Quantum Max Cut on a graph with 7 vertices and 15 edges

On 7 qubits, hᵢⱼ = (1 − SWAPᵢⱼ)/2 projects on a singlet. Bound the top eigenvalue λ of Σ hᵢⱼ over the 15 edges 1–2, 1–3, 1–4, 2–3, 2–4, 2–5, 3–4, 3–6, 3–7, 4–5, 4–6, 4–7, 5–6, 5–7, 6–7.

Bounds are rounded outwards (lower ones down, upper ones up). Percentages come from the printed bounds, and the share of λ that the matching achieves is rounded down.

Any state's score bounds λ from below. A maximum cut, {1,2,6,7} | {3,4,5}, misses 1–2, 3–4, 4–5, 6–7, and scores 11/2 as a product state. Singlets on the matching 2–5, 3–7, 4–6 leave 1/4 on the other edges, and score 3 + 12/4 = 6.

From above, a star of d edges has Σh ≤ (d+1)/2, so the positive parts of 2⟨h⟩ − 1 form a fractional matching. Its dual, yᵢ + yⱼ ≥ 1 with y = 1/2 on every vertex, gives λ ≤ (15 + 3.5)/2 = 9.25.

Squares of Hermitian operators are nonnegative, and expand by h² = h and {hᵢⱼ, hᵢₖ} = (hᵢⱼ + hᵢₖ − hⱼₖ)/2. Images are under (6 7).
  (6 − 3(h₁₂ + h₂₃ + h₂₅) − 2h₂₄)² = 36 − 15(h₁₂ + h₂₃ + h₂₅) − 11h₂₄ − 4.5(h₁₃ + h₁₅ + h₃₅) − 3(h₁₄ + h₃₄ + h₄₅), weight 6
  (5 − 2(h₁₃ + h₂₃ + h₃₆ + h₃₇) − 3h₃₄)² = 25 − 7(h₁₃ + h₂₃ + h₃₆ + h₃₇) − 9h₃₄ − 2(h₁₂ + h₁₆ + h₁₇ + h₂₆ + h₂₇ + h₆₇) − 3(h₁₄ + h₂₄ + h₄₆ + h₄₇), weight 66
  (7 − 4h₁₄ − (h₂₄ + h₄₅) − 2h₃₄ − 3(h₄₆ + h₄₇))² ≤ 49 − 20h₁₄ − 6.5(h₂₄ + h₄₅) − 12h₃₄ − 16.5(h₄₆ + h₄₇) − 2h₁₂ − 4h₁₃ − h₂₃ − 0.5h₂₅ − 3(h₃₆ + h₃₇) − 1.5(h₅₆ + h₅₇) − 4.5h₆₇ (non-edges dropped), weight 20
  (7 − 4h₂₅ − 3(h₄₅ + h₅₆ + h₅₇))² = 49 − 22h₂₅ − 18(h₄₅ + h₅₆ + h₅₇) − 6(h₂₄ + h₂₆ + h₂₇) − 4.5(h₄₆ + h₄₇ + h₆₇), weight 37
  (6 − 3(h₃₆ + h₄₆ + h₅₆) − 4h₆₇)² = 36 − 12(h₃₆ + h₄₆ + h₅₆) − 14h₆₇ − 4.5(h₃₄ + h₃₅ + h₄₅) − 6(h₃₇ + h₄₇ + h₅₇), weight 13, 2 images
  (3 − 2(h₁₂ + h₁₃ + h₂₃))² = 9 − 6(h₁₂ + h₁₃ + h₂₃), weight 60
  (3 − 2(h₁₂ + h₁₄ + h₂₄))² = 9 − 6(h₁₂ + h₁₄ + h₂₄), weight 52
  (3 − 2(h₃₆ + h₃₇ + h₆₇))² = 9 − 6(h₃₆ + h₃₇ + h₆₇), weight 29
The weighted sum is ≥ 0, with constant 6×36 + 66×25 + 20×49 + 37×49 + 2×13×36 + 60×9 + 52×9 + 29×9 = 6864. Dropping non-edges, each coefficient of −h should reach 930:
  1–2: 6×15 + 66×2 + 20×2 + 60×6 + 52×6 = 934
  1–3: 6×4.5 + 66×7 + 20×4 + 60×6 = 929, short by 1
  1–4: 6×3 + 66×3 + 20×20 + 52×6 = 928, short by 2
  2–3: 6×15 + 66×7 + 20×1 + 60×6 = 932
  2–4: 6×11 + 66×3 + 20×6.5 + 37×6 + 52×6 = 928, short by 2
  2–5: 6×15 + 20×0.5 + 37×22 = 914, short by 16
  3–4: 6×3 + 66×9 + 20×12 + 2×13×4.5 = 969
  3–6, 3–7: 66×7 + 20×3 + 13×12 + 13×6 + 29×6 = 930
  4–5: 6×3 + 20×6.5 + 37×18 + 2×13×4.5 = 931
  4–6, 4–7: 66×3 + 20×16.5 + 37×4.5 + 13×12 + 13×6 = 928.5, short by 1.5 each
  5–6, 5–7: 20×1.5 + 37×18 + 13×12 + 13×6 = 930
  6–7: 66×2 + 20×4.5 + 37×4.5 + 2×13×14 + 29×6 = 926.5, short by 3.5
Since h ≤ 1, λ ≤ (6864 + 27.5)/930 < 7.4103.

Diagonalization certifies 7.02653 ≤ λ ≤ 7.02654. Measured from the lower end, the stars are 32% off and these squares 5.5%. At level k of a hierarchy, a semidefinite program finds the best sum of squares of degree-k polynomials in Paulis or swaps:
  Pauli level 1 (16 moments): λ ≤ 9.0001, 28% off
  swap level 1 (81 moments): λ ≤ 7.0651, 0.55% off
  Pauli level 2 (81 moments): λ ≤ 7.0335, 0.099% off
  swap level 2 (141 moments, 0.9 s): λ ≤ 7.02654, <0.001% off

Uncertified ⟨h⟩ at swap level 1 (in brackets, the top eigenstate), for one edge of each symmetry class: 0.25 (0.10) on 1–2, 0.48 (0.53) on 1–3, 0.72 (0.72) on 1–4, 0.61 (0.63) on 2–3, 0.39 (0.50) on 2–4, 0.73 (0.74) on 2–5, 0.04 (0.02) on 3–4, 0.62 (0.64) on 3–6, 0.14 (0.09) on 4–5, 0.57 (0.59) on 4–6, 0.59 (0.62) on 5–6, 0.14 (0.00) on 6–7. The relaxation puts 7.637 on the 21 pairs within {1…7}, where a total spin ≥ 1/2 allows (7 − 1)(7 + 3)/8 = 7.5. That constraint alone gives 7.0279, closing 96% of the gap.

Total spin 7/2 scores 0. For each lower total spin S, the top eigenvalue, and its bound from swap level 1 with ⟨hS²⟩ = S(S+1)⟨h⟩ imposed:
  S = 5/2, irrep [6,1], dimension 7 − 1 = 6: 3.5; bound 3.501
  S = 3/2, irrep [5,2], dimension 21 − 7 = 14: x/2 ≈ 5.781, where x² − 19x + 86 = 0; bound 5.781
  S = 1/2, irrep [4,3], dimension 35 − 21 = 14: 7.027; bound 7.028
Only S = 1/2 has a bound reaching λ.

By the printed squares alone, the matching achieves 6/7.4103 ≥ 80.9% of λ.